Classical Heisenberg spins on the fluorite lattice, with J₁ and J₃

The infinite fluorite lattice has sites (0,0,0) of type A and (1,1,−1), (1,1,1) of type B, repeated with periods (2,2,0), (2,0,2) and (0,2,2), with metric R² = x² + y² + z². Each site has a classical unit vector S in three dimensions, and H = Σ J Sᵢ·Sⱼ, counting each pair once, with couplings labelled by symmetry class.

class | R² | example | pairs per site
1 | 3 | (0,0,0) to (1,1,1), A–B | 8/3
3 | 8 | (−1,−1,1) to (1,1,1), B–B | 4

Bound the ground-state energy per site, E₀, for (J₁, J₃) = (4, 3), (−6, 1), (4, 1) and (8, 7).

Decimal bounds are rounded outwards (lower ones down, upper ones up). Gaps come from the printed bounds.

The Luttinger–Tisza method relaxes |S| = 1 on every site to ⟨|S|²⟩ = 1 on average. The energy is then a quadratic form in Fourier modes, so E₀ ≥ min λ(k), where λ is the lowest eigenvalue of Λ = ½ Σ J e^(ik·r), summed over the separations r from one sublattice to another. Here k·r = ux + vy + wz, and the sublattices are those of (0,0,0), (1,1,1) and (1,1,−1). The nonzero upper entries are
Λ₁₂ = 2J₁(cos u cos v cos w − i sin u sin v sin w)
Λ₁₃ = 2J₁(cos u cos v cos w + i sin u sin v sin w)
Λ₂₂ = Λ₃₃ = 2J₃(cos 2u cos 2v + cos 2u cos 2w + cos 2v cos 2w)

Symmetric points of the zone, with some exact eigenvalues, are:
k₁ = (0°, 0°, 0°): 6J₃, and two more
k₂ = (90°, 0°, 0°): −2J₃ (×2), 0
k₃ = (90°, 45°, 0°): −2J₃ (×2), 0
k₄ = (45°, 45°, 45°): 0, and two more

For (4, 3), in terms of each class's mean C = ⟨Sᵢ·Sⱼ⟩, the energy per site is E = (32/3)C₁ + 12C₃ ≥ −68/3. A squared sum of the spins a, b, c, … of a cluster is never negative, and averaging it over the cluster's symmetry images constrains these means. Brackets give the classes of its pairs. Elaborate squares can do better than simple ones, but are listed only where they match the best bound from λ.
On the centred tetrahedron a (−1,−1,−1), b (1,1,−1), c (0,0,0), d (1,−1,1), e (−1,1,1) [ac, bc, cd, ce in class 1; ab, ad, ae, bd, be, de in 3], ⟨|a + b + 2c + d + e|²⟩ = 8 + 16C₁ + 12C₃, so L₁ = 2 + 4C₁ + 3C₃ ≥ 0.
On the sites of L₁, L₂ = ⟨|a + b + c + d + e|²⟩ = 5 + 8C₁ + 12C₃ ≥ 0. So E + 6 = (4/3)L₁ + (2/3)L₂ ≥ 0.
In floating point, λ = −5.4568, −6, −6, −5.6569 at the symmetric points. The least found is −6, at k₂ and k₃.
Lyons and Kaplan fix ⟨|S|²⟩ on each type of site, so a shift of Λ’s diagonal that sums to zero costs unit spins nothing. Adding −4/9 on A and 2/9 on B lifts the least λ to −52/9, at every k sampled. A grid of N steps along each reciprocal period misses at most B(2π/N)²/8, where B sums bounds on Λ's second derivatives in those phases. With B = 63/2, the grid N = 64 (refined only where needed, in interval arithmetic) has the least λ = −52/9, and so proves E₀ ≥ −5.816, in 4 s.
Coplanar spins at azimuth k·r + φ on the site at r (one φ for each sublattice), with k = (180°, 0°, −70.5°), φ = (0°, 0°, 0°), all at polar angle 90° (as whenever none is given), have C = (−0.33381, −0.18476) and E ≤ −5.7777. So −5.816 ≤ E₀ ≤ −5.7777. Relative to the size of the upper bound, the gaps were 292% (bonds), 3.8% (squares) and 0.66% (Lyons–Kaplan, all from the grid and rounding).

For (−6, 1), E = −16C₁ + 4C₃ ≥ −20.
On the triangle a (0,0,0), b (−1,−1,1), c (1,1,1) [ab, ac in 1; bc in 3], ⟨|2a − b − c|²⟩ = 6 − 8C₁ + 2C₃, so L₃ = 3 − 4C₁ + C₃ ≥ 0. So E + 12 = 4L₃ ≥ 0.
Here λ = −14.2337, −2, −2, −8.4853 at the symmetric points. The least found is −14.2337, at k₁. That is weaker than the bound so far. The eigenvector at (0°, 0°, 0°) would need |S|² = (1.76, 0.62, 0.62) on the sublattices.
Adding 12 on A and −6 on B lifts the least λ to −12, at k₁.
Collinear spins with k = (0°, 0°, 0°), φ = (0°, 0°, 0°) have C = (1, 1) and E = −12. So E₀ = −12. The gaps were 67% (bonds) and 0 (squares).

For (4, 1), E = (32/3)C₁ + 4C₃ ≥ −44/3.
On the sites of L₁, ⟨|a + b + 4c + d + e|²⟩ = 20 + 32C₁ + 12C₃, so L₄ = 5 + 8C₁ + 3C₃ ≥ 0. So E + 20/3 = (4/3)L₄ ≥ 0.
Here λ = −8.7047, −2, −2, −5.6569 at the symmetric points. The least found is −8.7047, at k₁. That is weaker than the bound so far. The eigenvector at (0°, 0°, 0°) would need |S|² = (1.88, 0.56, 0.56) on the sublattices.
Adding 28/3 on A and −14/3 on B lifts the least λ to −20/3, at every k sampled.
Collinear spins with k = (180°, 0°, 0°), φ = (0°, 0°, 0°) have C = (−1, 1) and E = −20/3. So E₀ = −20/3. The gaps were 120% (bonds) and 0 (squares).

For (8, 7), E = (64/3)C₁ + 28C₃ ≥ −148/3. Better, E + 38/3 = (4/3)L₁ + 2L₂ ≥ 0.
Here λ = −9.8707, −14, −14, −11.3137 at the symmetric points. The least found is −14, at k₂ and k₃. That is weaker than the bound so far.
Adding −68/21 on A and 34/21 on B lifts the least λ to −12.3810, at every k sampled. With B = 72, the grid N = 64 has the least λ = −12.3810, and so proves E₀ ≥ −12.468, in 3 s.
Coplanar spins with k = (0°, 0°, 73.4°), φ = (0°, 180°, 180°) have C = (−0.2857, −0.2245) and E ≤ −12.3809. So −12.468 ≤ E₀ ≤ −12.3809. The gaps were 298% (bonds), 2.3% (squares) and 0.70% (Lyons–Kaplan, all from the grid and rounding).